A quantum dot of 14 unit cubes in three layers

Layer 1:
· · · · ·
· · A B ·
C D E F ·
· G · · ·

Layer 2:
· · H · ·
· · I J K
· · L M ·
· · · · ·

Layer 3:
· · · · ·
· · N · ·
· · · · ·
· · · · ·

Layers are stacked along z, with x to the right and y up the page. Bound the lowest eigenvalue λ of the continuum −∇² in the union of A to N, with ψ = 0 on its surface. How is the kinetic energy shared between the directions?

Bounds, including the ranges in percent, are rounded outwards (lower ones down, upper ones up). Gaps and those ranges come from the printed bounds.

Enlarging the dot lowers λ, so the enclosing 5×4×3 box gives λ ≥ π²(1/25 + 1/16 + 1/9) ≥ 2.108. The ball of the same volume 14, with a radius just under 1.4952, lies lower too (Faber–Krahn), so λ ≥ π²/1.4952² ≥ 4.414. Along a wall-to-wall chord of length ℓ, the kinetic energy is at least π²/ℓ² per unit probability. Summed over the axis-parallel chords through a point, 1/ℓ² is 1/9 + 1/9 + 1/9 = 1/3 in I; 1/16 + 1/4 + 1/4 = 9/16 in E and F; 1/9 + 1/4 + 1/4 = 11/18 in A, J and L; 1/4 + 1/4 + 1/4 = 3/4 in B and M; 1/16 + 1/4 + 1 = 21/16 in D; 1/16 + 1 + 1 = 33/16 in C; and no less in G, H, K and N. So λ ≥ π²/3 ≥ 3.289.

A plane section, which costs at least its own lowest level (certified separately), can replace two of the chords. Each cube then pays for its section and for the chord normal to it.

normal | sections and their lower bounds | a cheapest cube | λ ≥
x | AEHILN 4.31; BFJM 4.93; DG 12.33; C, K 19.73 | E: 4.31 + π²/16 | 4.92
y | ABIJKN 4.47; CDEFLM 4.69; G, H 19.73 | I: 4.47 + π²/9 | 5.56
z | HIJKLM 4.47; ABCDEFG 4.65; N 19.73 | I: 4.47 + π²/9 | 5.56

The inscribed 2×2×2 box ABEFIJLM gives λ ≤ 3π²/4 ≤ 7.403. A better trial state mixes the normalized ground states of four boxes, each extended by zero: u₁ on ABEFIJLM (2×2×2, level 7.403), u₂ on CDEF (4×1×1, level 20.36), u₃ on AIN (1×1×3, level 20.84) and u₄ on IJK (3×1×1, level 20.84). Where they overlap, (∫uᵢuⱼ, ∫∇uᵢ·∇uⱼ) is (0.216, 1.21) for u₁u₂; (0.291, 1.77) for u₁u₃ and u₁u₄; (0.256, 3.10) for u₃u₄. These are rounded to the safe side, and ψ = 50u₁ + 2u₂ + u₃ + u₄ has ∫ψ² ≥ 2607.912 and ∫|∇ψ|² ≤ 19232.82, so λ ≤ 7.375.

Hersch's method gives each shared face its own number p, and adds p∫ψ² over that face to the energy on one side and −p∫ψ² on the other, which changes nothing in total. Each cube then separates into intervals with these Robin coefficients at their ends (∞ at walls), and λ is at least the lowest cube's level. The table gives each interval's two coefficients and its ground state, with rounded constants and coordinates measured within the cube, and adds up the exact levels, each rounded down.

cube | x ends: ground state | y | z | level ≥
A | (∞, 0.06): sin(1.61x) | (−0.13, ∞): sin(1.48(1−y)) | (∞, −0.18): sin(1.45z) | 2.58 + 2.20 + 2.09 = 6.87
B | (−0.06, ∞): sin(1.53(1−x)) | (0.13, ∞): sin(1.65(1−y)) | (∞, −0.31): sin(1.34z) | 2.34 + 2.72 + 1.80 = 6.86
C | (∞, −3.59): sinh(3.58x) | (∞, ∞): sin(πy) | (∞, ∞): sin(πz) | −12.85 + 9.86 + 9.86 = 6.87
D | (3.59, −3.06): sinh(3.06x + 1.3) | (3.59, ∞): sin(2.53(1−y)) | (∞, ∞): sin(πz) | −9.36 + 6.39 + 9.86 = 6.89
E | (3.06, 0): cos(1.20(1−x)) | (∞, 0.13): sin(1.65y) | (∞, 0.13): sin(1.65z) | 1.43 + 2.72 + 2.72 = 6.87
F | (0, ∞): cos(πx/2) | (∞, −0.13): sin(1.48y) | (∞, −0.13): sin(1.48z) | 2.46 + 2.20 + 2.20 = 6.86
G | (∞, ∞): sin(πx) | (∞, −3.59): sinh(3.58y) | (∞, ∞): sin(πz) | 9.86 − 12.85 + 9.86 = 6.87
H | (∞, ∞): sin(πx) | (−3.59, ∞): sinh(3.58(1−y)) | (∞, ∞): sin(πz) | 9.86 − 12.85 + 9.86 = 6.87
I | (∞, 0.43): sin(1.80x) | (0.18, 3.59): sin(1.35(1−y) + 0.36) | (0.18, 3.59): sin(1.35(1−z) + 0.36) | 3.25 + 1.80 + 1.80 = 6.85
J | (−0.43, 3.59): sin(0.875(1−x) + 0.24) | (0.31, ∞): sin(1.75(1−y)) | (0.31, ∞): sin(1.75(1−z)) | 0.76 + 3.05 + 3.05 = 6.86
K | (−3.59, ∞): sinh(3.58(1−x)) | (∞, ∞): sin(πy) | (∞, ∞): sin(πz) | −12.85 + 9.86 + 9.86 = 6.87
L | (∞, 0.06): sin(1.61x) | (∞, −0.18): sin(1.45y) | (−0.13, ∞): sin(1.48(1−z)) | 2.58 + 2.09 + 2.20 = 6.87
M | (−0.06, ∞): sin(1.53(1−x)) | (∞, −0.31): sin(1.34y) | (0.13, ∞): sin(1.65(1−z)) | 2.34 + 1.80 + 2.72 = 6.86
N | (∞, ∞): sin(πx) | (∞, ∞): sin(πy) | (−3.59, ∞): sinh(3.58(1−z)) | 9.86 + 9.86 − 12.85 = 6.87

Hence λ ≥ 6.85, set by I, which beats the planes' 5.56. Subdividing tightens this. Each row below uses the optimal p on its grid for the lower bound, and Rayleigh–Ritz with piecewise triquadratic functions for the upper one. Graded parts grow as 1:3:5 from both ends.

parts per side | numbers p | functions | lower | upper | gap/upper | time
1 | 18 | 39 | 6.87 | 7.25 | 5.2% | 9 ms
2 equal | 240 | 559 | 6.96 | 7.16 | 2.8% | 30 ms
4 equal | 2304 | 5727 | 7.046 | 7.137 | 1.3% | 0.4 s
4 graded | 2304 | 5727 | 7.072 | 7.131 | 0.83% | 0.5 s
6 graded | 8208 | 20879 | 7.096 | 7.127 | 0.43% | 2.8 s

Let T be the ground state's kinetic energy along one axis. Multiplying that term by t is the same as dividing lengths along the axis by √t, and the new level is at most 7.127 + (t − 1)T.

axis | t | lower | upper | hence
x | 0.64 | 6.227 | 6.280 | T ≤ 2.50
x | 1.44 | 8.064 | 8.136 | T ≥ 2.12
y | 0.64 | 6.204 | 6.257 | T ≤ 2.57
y | 1.44 | 8.110 | 8.178 | T ≥ 2.23
z | 0.64 | 6.202 | 6.256 | T ≤ 2.57
z | 1.44 | 8.111 | 8.178 | T ≥ 2.23

With 7.096 ≤ λ ≤ 7.127, T is 29% to 36% of λ along x (the best trial state has 32.6%), 31% to 37% of λ along y (the best trial state has 33.7%) and 31% to 37% of λ along z (the best trial state has 33.7%).